Free energy of a mixed-spin Heisenberg cluster of five sites

Quantum spins a, b, c, e of size 3/2 and d of size 1/2 have H = ΣJ S·S′ = a·e + b·d + c·d + d·e. With ħ and Boltzmann's constant 1, bound F = −T ln Z at T = 2.

Bounds are rounded outwards (lower ones down, upper ones up), and the gaps between them come from the printed numbers.

There are 4⁴ × 2 = 512 states. With X = S(S + 1) = 15/4 and 3/4, the means mₙ of Hⁿ over them are m₁ = 0, m₂ = ΣJ²XX′/3 = ((15/4)² + 3×(3/4)×(15/4))/3 = 15/2 and, with no triangles, m₃ = −ΣJ³XX′/6 = −((15/4)² + 3×(3/4)×(15/4))/6 = −15/4. Exact integer traces give the next ones as 3945/32, −3015/16, 168165/64, −3671535/512.

Adding angular momenta, e·(a + d) ≥ −9/2 and d·(b + c) ≥ −2, so H ≥ −13/2. Parallel spins give the ceiling 9/2.

Z/512 is the mean over the spectrum of φ(x) = exp(−(1/2)x), whose derivatives alternate in sign. A Gauss, Radau or Lobatto rule replaces the spectrum by a few weighted nodes with the same first K moments. It fixes none, one or both of those two ends as nodes, and the others are the roots of an orthogonal polynomial. By Hermite's remainder it overestimates Z if it has a node at −13/2, and otherwise underestimates it.
K = 2: Radau gives (30/199) φ(−13/2) + (169/199) φ(15/13) ≈ 3.888 + 0.477, so F ≥ −15.424.
   Radau gives (27/37) φ(−5/3) + (10/37) φ(9/2) ≈ 1.679 + 0.028, so F ≤ −13.546.
K = 3: Lobatto gives (300/3817) φ(−13/2) + 0.7246 φ(−15/29) + (210/1067) φ(9/2) ≈ 2.027 + 0.938 + 0.021, so F ≥ −14.665.
   Gauss, from the roots of 2x² + x − 15, gives (5/11) φ(−3) + (6/11) φ(5/2) ≈ 2.037 + 0.156, so F ≤ −14.047.
K = 4: Radau, from the roots of 1008x² − 1303x − 5475, gives 0.04574 φ(−13/2) + 0.5432 φ(−1.772) + 0.4111 φ(3.065) ≈ 1.1797 + 1.3175 + 0.0888, so F ≥ −14.377.
   Radau, from the roots of 160x² + 497x − 505, gives 0.2803 φ(−3.913) + 0.5799 φ(0.8066) + 0.1398 φ(9/2) ≈ 1.983 + 0.387 + 0.015, so F ≤ −14.215.
K = 5: Lobatto, from the roots of 48392x² + 56536x − 201245, gives 0.0298800 φ(−13/2) + 0.385202 φ(−2.70544) + 0.471089 φ(1.53714) + 0.113829 φ(9/2) ≈ 0.771 + 1.490 + 0.218 + 0.012, so F ≥ −14.303.
   Gauss, from the roots of 2224x³ + 3368x² − 34873x − 16920, gives 0.17528 φ(−4.5771) + 0.52742 φ(−0.47045) + 0.29730 φ(3.5331) ≈ 1.728 + 0.667 + 0.051, so F ≤ −14.265.
K = 6: Radau, from the roots of x³ − 0.30447x² − 13.329x + 2.2713, gives 0.018946 φ(−13/2) + 0.24909 φ(−3.5875) + 0.480749 φ(0.170111) + 0.25121 φ(3.722) ≈ 0.4886 + 1.4975 + 0.4415 + 0.0391, so F ≥ −14.283.
   Radau, from the roots of x³ + 3.8241x² − 8.5058x − 14.898, gives 0.12740 φ(−4.9359) + 0.44741 φ(−1.2682) + 0.3382 φ(2.380) + 0.08695 φ(9/2) ≈ 1.5031 + 0.8435 + 0.1029 + 0.0092, so F ≤ −14.275.

Twenty traces took 0.06 s. Gaps are relative to −T ln 512 − F, which is 1.80 at the last row's midpoint.
K | F ≥ | F ≤ | gap
6 | −14.2825 | −14.2758 | 0.37%
7 | −14.2796 | −14.2783 | 0.072%
8 | −14.27893 | −14.27876 | 0.0094%
9 | −14.278843 | −14.278821 | 0.0012%
10 | −14.2788330 | −14.2788302 | 0.00016%
11 | −14.27883155 | −14.27883124 | 1.7×10⁻⁵%
For the lower bound at K = 6, the bond-by-bond floor −15/2 gives −14.2849, and the floor −6.12 from a certified diagonalization gives −14.2815.

Lieb's coherent-state bounds put Z/512 between those of classical spins of lengths S and S + 1. On this tree they are products of sinh(u)/u over bonds, where u is |J|/T times the two lengths. The shorter spins have u = 9/8, 3/8 (×3) and the longer ones 25/8, 15/8 (×3), so −18.24 ≤ F ≤ −13.02.

The susceptibility has χT = tr M²e^(−H/T)/Z, with M = ΣSᶻ. The same rules bound that trace, on the spectrum weighted by M², and it is divided by the opposite bound on Z. The mean of M² over all states is ΣX/3 = 21/4, that of M²H is (2/9)ΣJXX′ = 5, and higher powers of H give 345/8, 2275/32, 89725/128, 57245/64. With K = 12:
T | F ≥ | F ≤ | χT ≥ | χT ≤
8 | −50.382 | −50.381 | 4.660 | 4.661
4 | −25.900 | −25.899 | 4.163 | 4.164
2 | −14.279 | −14.278 | 3.480 | 3.481
1 | −9.255 | −9.254 | 2.962 | 2.963
1/2 | −7.313 | −7.306 | 2.79 | 2.87